Quantum bond vibrations in a C₁₇H₁₃⁺ skeleton with one five-membered ring, one six-membered ring and one eight-membered ring

In a Su–Schrieffer–Heeger model without Coulomb terms, 16 π electrons in all, each of spin ½, move on 17 carbon atoms, bonded along 1–2–3–4–5–6–7–8–9–10–11–7, 1–8, 5–12–13–14–15–16–17–12. The one-electron matrix h has −t on each of the 19 bonds, and each t is the coordinate of its own untruncated oscillator, with the potential (t − 1)²/κ and the quantum ω. In units of an unstrained bond's hopping, κ = 0.4 and ω = 0.05. Enclose the ground energy E, counted from the free oscillators' zero-point energy.

Bounds are rounded outwards (lower ones down, upper ones up), and both terms of a bond's energy are rounded so as to lower it. The tables' gaps come from the printed numbers.

At t = 1, det(x + h) = x(x − 1)³(x + 1)(x² − 3)(x¹⁰ + 2x⁹ − 12x⁸ − 26x⁷ + 43x⁶ + 110x⁵ − 33x⁴ − 160x³ − 41x² + 44x + 13). The occupied Hückel levels are −2.364, −2.142, −1.732, −1.545, −1.000, −1.000, −1.000, −0.562, which give −22.690. A Lewis structure that doubles 1–8, 3–4, 5–6, 7–11, 9–10, 12–17, 13–14, 15–16, at t = 1.4, gives E ≤ −8·2.4 = −19.2.

At any geometry the electrons' energy is at least −tr|X| − μ, with X = h − μ, and tr|X| ≤ tr(A + XA⁻¹X)/2 for every matrix A > 0. That is quadratic in the t's, so H lies above a set of softened harmonic oscillators. For μ = 0 and a diagonal A, each atom adds −A/2. A bond gains −ct², with c the mean of 1/A on its two atoms, and its ground energy is −c/(1 − κc) + (ω/2)(√(1 − κc) − 1).
A = 1.9, as in McClelland's bound, gives E ≥ −17·0.95 − 19(0.6667 + 0.0028) = −28.8705. Better, take A = 1.8 on the 13 atoms with two bonds and 2.2 on the four atoms with three bonds:
nine bonds of type 2–2: c = 5/9, 1 − κc = 7/9, energy −0.7143 − 0.003
eight bonds of type 2–3: c = 50/99, 1 − κc = 79/99, energy −0.633 − 0.0027
two bonds of type 3–3: c = 5/11, 1 − κc = 9/11, energy −0.5556 − 0.0024
So E ≥ −(13·1.8 + 4·2.2)/2 − 9·0.7173 − 8·0.6357 − 2·0.558 = −28.7573.

From above, relaxing the bonds to t = 1 + κp, with p the bond order, moves the levels to −2.89, −2.65, −2.16, −1.93, −1.27, −1.26, −1.23, −0.73, at an elastic cost of 2.785. From the unrounded levels, that determinant gives E ≤ −25.467, and mixing in states with one phonon and one electron–hole pair gives E ≤ −25.490 (30 ms). The unrounded levels' HOMO–LUMO gap goes from 0.562 to 0.778. The tables give upper minus lower bound relative to the upper bound's gain over Hückel, here 2.800. The choice A = |X|, with μ at the Fermi level, makes the inequality exact at one geometry. At the relaxed one its diagonal is 1.58, 1.61, 1.62, 1.57, 1.90, 1.54, 1.89, 1.88, 1.55, 1.63, 1.54, 1.96, 1.64, 1.70, 1.66, 1.70, 1.64. The first two rows are worked above, and each later bound is a separate certificate with a full matrix A.
A | E ≥ | gap
a number | −28.8705 | 121%
by number of bonds | −28.7573 | 117%
|X| with every t ≈ 1.24 | −25.599 | 3.9%
|X| at the relaxed geometry | −25.563 | 2.6%
optimized (40 ms) | −25.562 | 2.6%

At the relaxed geometry the comparison potential touches the true one and is convex, so for classical nuclei that geometry is the global minimum (to 10⁻⁶ in energy). The optimized A leaves frequencies of 0.68 to 0.90 times ω. Against the determinant it loses 0.095, 1.0% of that in the potential's minimum and 99.0% in zero-point energy, while the phonon admixture gains 0.023. Uncertified:
bonds | Hückel p | relaxed t | mean t in the lower bound
1–2, 3–4, 12–13, 12–17 | 0.60 | 1.24 | 1.24
1–8, 8–9 | 0.61 | 1.25 | 1.25
2–3 | 0.66 | 1.27 | 1.26
4–5 | 0.62 | 1.25 | 1.25
5–6 | 0.52 | 1.21 | 1.21
5–12 | 0.40 | 1.15 | 1.15
6–7 | 0.64 | 1.26 | 1.26
7–8 | 0.32 | 1.11 | 1.12
7–11 | 0.59 | 1.24 | 1.23
9–10 | 0.63 | 1.25 | 1.25
10–11 | 0.65 | 1.26 | 1.26
13–14, 16–17 | 0.68 | 1.27 | 1.27
14–15, 15–16 | 0.66 | 1.26 | 1.26

one change | range of relaxed t | E ≥, relaxed A | E ≥, optimized A | E ≤ | gap
ω = 0.03 | as above | −25.525 | −25.525 | −25.481 | 1.6%
ω = 0.3 | as above | −26.036 | −26.006 | −25.585 | 15%
ω = 0.5 | as above | −26.415 | −26.339 | −25.646 | 23%
ω = 1 | as above | −27.362 | −27.113 | −25.764 | 44%
κ = 0.1 | 1.03 to 1.07 | −23.410 | −23.410 | −23.390 | 2.9%
κ = 0.2 | 1.06 to 1.14 | −24.128 | −24.128 | −24.090 | 2.7%
κ = 0.3 | 1.09 to 1.20 | −24.846 | −24.845 | −24.790 | 2.6%
κ = 1.2 | 1.26 to 1.84 | unstable | −31.309 | −31.110 | 2.4%
κ = 1.5 | 1.30 to 2.07 | unstable | −33.517 | −33.225 | 2.8%